A lower bound worked in full for triplet H₂AlN, (4e, 4o)

The model geometry, chosen for the triplet, is planar C2v, with these bond lengths in Å: Al–N 1.89; each Al–H 1.59. Angle: H1–Al–H2 124°. H is the Coulomb Hamiltonian of 4 electrons in the 4 natural orbitals of a ³A₂ CASSCF/cc-pVDZ solution, with 9 inner orbitals (6 a₁, 1 b₁, 2 b₂) kept full.

Orbitals (C2v labels; main atomic weights; outer means beyond the valence shells):
1 (a₁): on N; N 2s 51%, N 2p 48%
2 (b₁): N 2pπ
3 (b₂): N 2p
4 (b₁): outer

With E_pq = Σ_σ a†_pσ a_qσ, and leaving out the constant energy of the nuclei and inner orbitals, H = Σ h_pq E_pq + ½ Σ (pq|rs)(E_pq E_rs − δ_qr E_ps). The integrals below, rounded to whole millihartrees (mEh), define this finite model, whose lower bounds say nothing about the continuum. Those not related to them by permutation symmetry are zero.
h₁₁ = −2481, h₂₂ = −2145, h₃₃ = −2170, h₄₄ = −856, h₂₄ = 363
(11|11) = 752, (22|22) = 626, (33|33) = 651, (44|44) = 518, (11|22) = 588, (11|33) = 602, (11|44) = 563, (22|33) = 575, (22|44) = 539, (33|44) = 505
(12|12) = 74, (13|13) = 78, (14|14) = 82, (23|23) = 31, (24|24) = 103, (34|34) = 12
(11|24) = −172, (12|14) = −71, (22|24) = −99, (23|34) = −7, (24|33) = −94, (24|44) = −88

Enclose its lowest triplet energy E by a trial state and a certificate short enough to check.

Energy bounds are rounded outwards (lower ones down, upper ones up), and floors on eigenvalues and the certificate's constant are rounded down. Gaps come from the printed energies.

The determinant Φ with occupations |2110⟩ and parallel open spins has E₀ = 2h₁₁ + h₂₂ + h₃₃ + (11|11) + 2(11|22) + 2(11|33) + (22|33) − (12|12) − (13|13) − (23|23) = −5753. These orthogonal functions have its spin:
E₂₁E₄₁Φ, with coupling to Φ (12|14) = −71, lies −2h₁₁ + h₂₂ + h₄₄ − (11|11) + (22|22) − 2(11|22) − 2(11|33) + (22|33) + 2(22|44) + (33|44) + (12|12) + (13|13) − (24|24) − (34|34) = 1650 above it
E₄₁²Φ/2, with coupling to Φ (14|14) = 82, lies −2h₁₁ + 2h₄₄ − (11|11) + (44|44) − 2(11|22) − 2(11|33) + 2(22|44) + 2(33|44) + (12|12) + (13|13) − (24|24) − (34|34) = 2761 above it
On Φ and these, H − E₀ has the lower triangle [0; −71, 1650; 82, 82, 2761]. The coefficients 1, 0.04, −0.03 give E ≤ −5753 − 5.6719/1.0025 ≤ −5758.65. Full CI, which is numerically exact, gives E ≤ −5758.696, so the correlation energy E₀ − E is 5.696 mEh.

On 4 electrons, H is a sum over pairs of K = (h + h′)/3 + v, where h and h′ act on the pair's two electrons and v is their repulsion. A triplet has on average 2 singlet and 4 triplet pairs. Each costs at least K's lowest eigenvalue for its spin (the D condition). The normalized pair 11 has 2×(−2481)/3 + 752 = −902.0, and 12 has (−2481 − 2145)/3 + 588 ± 74. Here are K's blocks, as rounded lower triangles, each with a floor on its eigenvalues that was proved by exact elimination.
Singlet 11, 22, 24, 33, 44: [−902.0; 74.0, −804.0; −100.4, 31.1, −358.3; 78.0, 31.0, −9.9, −795.7; 82.0, 103.0, 46.7, 12.0, −52.7] ≥ −978.6
Singlet 12, 14: [−880.0; −122.0, −467.3] ≥ −913.4
Singlet 13: at least −870.4
Singlet 23, 34: [−832.3; 20.0, −491.7] ≥ −833.6
Triplet 12, 14: [−1028.0; 20.0, −631.3] ≥ −1029.1
Triplet 13: at least −1026.4
Triplet 23, 34: [−894.3; −34.0, −515.7] ≥ −897.4
Triplet 24: at least −564.4
So E ≥ −2×978.6 − 4×1029.1 = −6073.6, a gap of 5529% of the correlation energy.

Holes give the Q condition. The full shell has the Fock elements F₁₁ = −2481 + 752 + 2×588 − 74 + 2×602 − 78 + 2×563 − 82 = 1543, F₂₂ = −2145 + 626 + 2×588 − 74 + 2×575 − 31 + 2×539 − 103 = 1677, F₃₃ = −2170 + 651 + 2×602 − 78 + 2×575 − 31 + 2×505 − 12 = 1724, F₄₄ = −856 + 518 + 2×563 − 82 + 2×539 − 103 + 2×505 − 12 = 2679 and F₂₄ = −278, and the energy tr(h + F) = −29. Its 4 holes have −F for h and the same repulsion, and form 2 singlet and 4 triplet pairs.
Singlet 11, 22, 24, 33, 44: [−276.7; 74.0, −492.0; −100.4, −9.0, −810.0; 78.0, 31.0, −9.9, −498.3; 82.0, 103.0, 6.6, 12.0, −1268.0] ≥ −1287.1
Singlet 12, 14: [−411.3; −150.3, −762.3] ≥ −818.0
Singlet 13: −409.0
Singlet 23, 34: [−527.7; −8.3, −950.7] ≥ −950.9
Triplet 12, 14: [−559.3; −8.3, −926.3] ≥ −926.6
Triplet 13: −565.0
Triplet 23, 34: [−589.7; −5.7, −974.7] ≥ −974.8
Triplet 24: −1016.0
So E ≥ −29 − 2×1287.1 − 4×1016.0 = −6667.2, a gap of 15950%.

Subtracting squares first does better. Let γ_pq = ⟨E_pq⟩ and Γ_pq,rs = Σ_στ ⟨a†_pσ a†_qτ a_sτ a_rσ⟩ = Γ_qp,sr = Γ_rs,pq in a real state, so that ⟨H⟩ = Σ h_pq γ_pq + ½ Σ (pr|qs) Γ_pq,rs. ‖B‖² is ⟨B†B⟩ summed over any spin components, P†_pq = a†_p↑a†_q↓ + a†_q↑a†_p↓ (one term if p = q), and σ_pq = a†_p σ a_q with Pauli's matrices.
s₁ = ‖P†₁₂ − 0.62P†₁₄‖² = 2.7688 − 1.3844γ₁₁ − γ₂₂ − 0.3844γ₄₄ + 1.24γ₂₄ + Γ₁₂,₁₂ + Γ₁₂,₂₁ + 0.3844Γ₁₄,₁₄ + 0.3844Γ₁₄,₄₁ − 1.24Γ₁₂,₁₄ − 1.24Γ₁₂,₄₁
s₂ = ‖P†₁₁ + 0.29P†₃₃ − 0.05P†₂₄ + 0.03P†₄₄‖² = 1.09 − γ₁₁ − 0.0025γ₂₂ − 0.0841γ₃₃ − 0.0034γ₄₄ + 0.003γ₂₄ + 0.5Γ₁₁,₁₁ + 0.0025Γ₂₄,₂₄ + 0.0025Γ₂₄,₄₂ + 0.04205Γ₃₃,₃₃ + 0.00045Γ₄₄,₄₄ − 0.1Γ₁₁,₂₄ + 0.29Γ₁₁,₃₃ + 0.03Γ₁₁,₄₄ − 0.029Γ₂₄,₃₃ − 0.003Γ₂₄,₄₄ + 0.0087Γ₃₃,₄₄
s₃ = ‖P†₁₃‖² = 2 − γ₁₁ − γ₃₃ + Γ₁₃,₁₃ + Γ₁₃,₃₁
s₄ = ‖P†₁₁ + 0.35P†₂₂ − 0.05P†₂₄ + 0.03P†₄₄‖² = 1.1284 − γ₁₁ − 0.125γ₂₂ − 0.0034γ₄₄ + 0.038γ₂₄ + 0.5Γ₁₁,₁₁ + 0.06125Γ₂₂,₂₂ + 0.0025Γ₂₄,₂₄ + 0.0025Γ₂₄,₄₂ + 0.00045Γ₄₄,₄₄ + 0.35Γ₁₁,₂₂ − 0.1Γ₁₁,₂₄ + 0.03Γ₁₁,₄₄ − 0.035Γ₂₂,₂₄ + 0.0105Γ₂₂,₄₄ − 0.003Γ₂₄,₄₄
s₅ = ‖σ₁₁ − 0.64σ₄₄ + 0.46σ₂₄‖² = 3γ₁₁ + 1.8636γ₄₄ − 3Γ₁₁,₁₁ + 1.28Γ₁₄,₁₄ + 2.56Γ₁₄,₄₁ − 0.4232Γ₂₄,₂₄ − 0.2116Γ₂₄,₄₂ − 1.2288Γ₄₄,₄₄ − 0.92Γ₁₂,₁₄ − 1.84Γ₁₂,₄₁ + 1.7664Γ₂₄,₄₄
s₆ = ‖σ₁₄ + 0.05σ₂₁ − 0.03σ₄₁‖² = 0.0102γ₁₁ + 3γ₄₄ − 0.005Γ₁₂,₁₂ − 0.0025Γ₁₂,₂₁ − 2.0018Γ₁₄,₁₄ − 1.0009Γ₁₄,₄₁ − 0.3Γ₁₁,₂₄ + 0.18Γ₁₁,₄₄ + 0.006Γ₁₂,₁₄ + 0.003Γ₁₂,₄₁
s₇ = ‖E₂₃ + 0.42E₃₂‖² = 0.1764γ₂₂ + γ₃₃ + 1.1764Γ₂₃,₃₂ + 0.84Γ₂₂,₃₃
s₈ = ‖E₂₄ + 0.54E₃₃ − 0.27E₁₁‖² = 0.0729γ₁₁ + 0.2916γ₃₃ + γ₄₄ + 0.0729Γ₁₁,₁₁ − 0.2916Γ₁₃,₁₃ + Γ₂₄,₄₂ + 0.2916Γ₃₃,₃₃ − 0.54Γ₁₂,₁₄ + 1.08Γ₂₃,₄₃
s₉ = ‖σ₄₄ + 0.96σ₁₁ − 0.7σ₂₄‖² = 2.7648γ₁₁ + 4.47γ₄₄ − 2.7648Γ₁₁,₁₁ − 1.92Γ₁₄,₁₄ − 3.84Γ₁₄,₄₁ − 0.98Γ₂₄,₂₄ − 0.49Γ₂₄,₄₂ − 3Γ₄₄,₄₄ + 1.344Γ₁₂,₁₄ + 2.688Γ₁₂,₄₁ + 4.2Γ₂₄,₄₄

In ⟨H⟩ − 79.2s₁ − 267s₂ − 82.6s₃ − 193s₄ − 27s₅ − 293.6s₆ − 24.8s₇ − 30s₈ − 3s₉, these coefficients change:
constant: −2.7688×79.2 − 1.09×267 − 2×82.6 − 1.1284×193 ≥ −893.31
γ₁₁: −2481 + 1.3844×79.2 + 267 + 82.6 + 193 − 3×27 − 0.0102×293.6 − 0.0729×30 − 2.7648×3 ≈ −1923.23
γ₂₂: −2145 + 79.2 + 0.0025×267 + 0.125×193 − 0.1764×24.8 ≈ −2045.38
γ₃₃: −2170 + 0.0841×267 + 82.6 − 24.8 − 0.2916×30 ≈ −2098.49
γ₄₄: −856 + 0.3844×79.2 + 0.0034×267 + 0.0034×193 − 1.8636×27 − 3×293.6 − 30 − 4.47×3 ≈ −1798.52
γ₂₄: 726 − 1.24×79.2 − 0.003×267 − 0.038×193 ≈ 619.66
Γ₁₁,₁₁: 376 − 0.5×267 − 0.5×193 + 3×27 − 0.0729×30 + 2.7648×3 ≈ 233.11
Γ₁₂,₁₂: 588 − 79.2 + 0.005×293.6 ≈ 510.27
Γ₁₂,₂₁: 74 − 79.2 + 0.0025×293.6 ≈ −4.47
Γ₁₃,₁₃: 602 − 82.6 + 0.2916×30 ≈ 528.15
Γ₁₃,₃₁: 78 − 82.6 = −4.6
Γ₁₄,₁₄: 563 − 0.3844×79.2 − 1.28×27 + 2.0018×293.6 + 1.92×3 ≈ 1091.48
Γ₁₄,₄₁: 82 − 0.3844×79.2 − 2.56×27 + 1.0009×293.6 + 3.84×3 ≈ 287.82
Γ₂₂,₂₂: 313 − 0.06125×193 ≈ 301.18
Γ₂₃,₃₂: 31 − 1.1764×24.8 ≈ 1.83
Γ₂₄,₂₄: 539 − 0.0025×267 − 0.0025×193 + 0.4232×27 + 0.98×3 ≈ 552.22
Γ₂₄,₄₂: 103 − 0.0025×267 − 0.0025×193 + 0.2116×27 − 30 + 0.49×3 ≈ 79.03
Γ₃₃,₃₃: 325.5 − 0.04205×267 − 0.2916×30 ≈ 305.52
Γ₄₄,₄₄: 259 − 0.00045×267 − 0.00045×193 + 1.2288×27 + 3×3 ≈ 300.97
Γ₁₁,₂₂: 74 − 0.35×193 = 6.45
Γ₁₁,₂₄: −142 + 0.1×267 + 0.1×193 + 0.3×293.6 = −7.92
Γ₁₁,₃₃: 78 − 0.29×267 = 0.57
Γ₁₁,₄₄: 82 − 0.03×267 − 0.03×193 − 0.18×293.6 ≈ 15.35
Γ₁₂,₁₄: −344 + 1.24×79.2 + 0.92×27 − 0.006×293.6 + 0.54×30 − 1.344×3 ≈ −210.55
Γ₁₂,₄₁: −142 + 1.24×79.2 + 1.84×27 − 0.003×293.6 − 2.688×3 ≈ −3.06
Γ₂₂,₂₄: −198 + 0.035×193 ≈ −191.25
Γ₂₂,₃₃: 31 − 0.84×24.8 ≈ 10.17
Γ₂₂,₄₄: 103 − 0.0105×193 ≈ 100.97
Γ₂₃,₄₃: −188 − 1.08×30 = −220.4
Γ₂₄,₃₃: −14 + 0.029×267 ≈ −6.26
Γ₂₄,₄₄: −176 + 0.003×267 + 0.003×193 − 1.7664×27 − 4.2×3 ≈ −234.91
Γ₃₃,₄₄: 12 − 0.0087×267 ≈ 9.68
Sharing each, unrounded, among its equal moments gives new integrals, and a new K.
Singlet 11, 22, 24, 33, 44: [−815.94; 6.45, −761.23; −5.60, 10.82, −650.05; 0.57, 10.17, −4.42, −787.95; 15.35, 100.97, −20.05, 9.68, −597.07] ≥ −817.12
Singlet 12, 14: [−817.07; −3.53, 138.72] ≥ −817.09
Singlet 13: at least −817.03
Singlet 23, 34: [−804.47; −13.92, −782.00] ≥ −811.13
Triplet 12, 14: [−808.14; −0.47, −436.92] ≥ −808.15
Triplet 13: at least −807.83
Triplet 23, 34: [−808.12; −0.08, −806.00] ≥ −808.13
Triplet 24: at least −808.12
So E ≥ −893.31 − 2×817.12 − 4×808.15 = −5760.15, a gap of 26%, and with the short trial state −5760.15 ≤ E ≤ −5758.65.

What each square buys, with the weights optimized afresh each time:
square | E ≥ with those up to it | E ≥ with all but it
s₁ | −6033 | −5879.7
s₂ | −5970 | −5821.8
s₃ | −5827.4 | −5862.5
s₄ | −5786.0 | −5803.7
s₅ | −5775.3 | −5764.9
s₆ | −5768.5 | −5769.5
s₇ | −5765.2 | −5768.4
s₈ | −5759.7 | −5765.2
s₉ | −5759.6 | −5759.7

A semidefinite program over all squares of aa, a†a† and a†a (DQG) certifies −5759.168 (a gap of 8.3%, in 0.05 s). Adding T1 and T2′, the sums of two squares of cubic operators whose three-electron terms cancel, gives −5758.697 (exact but for rounding).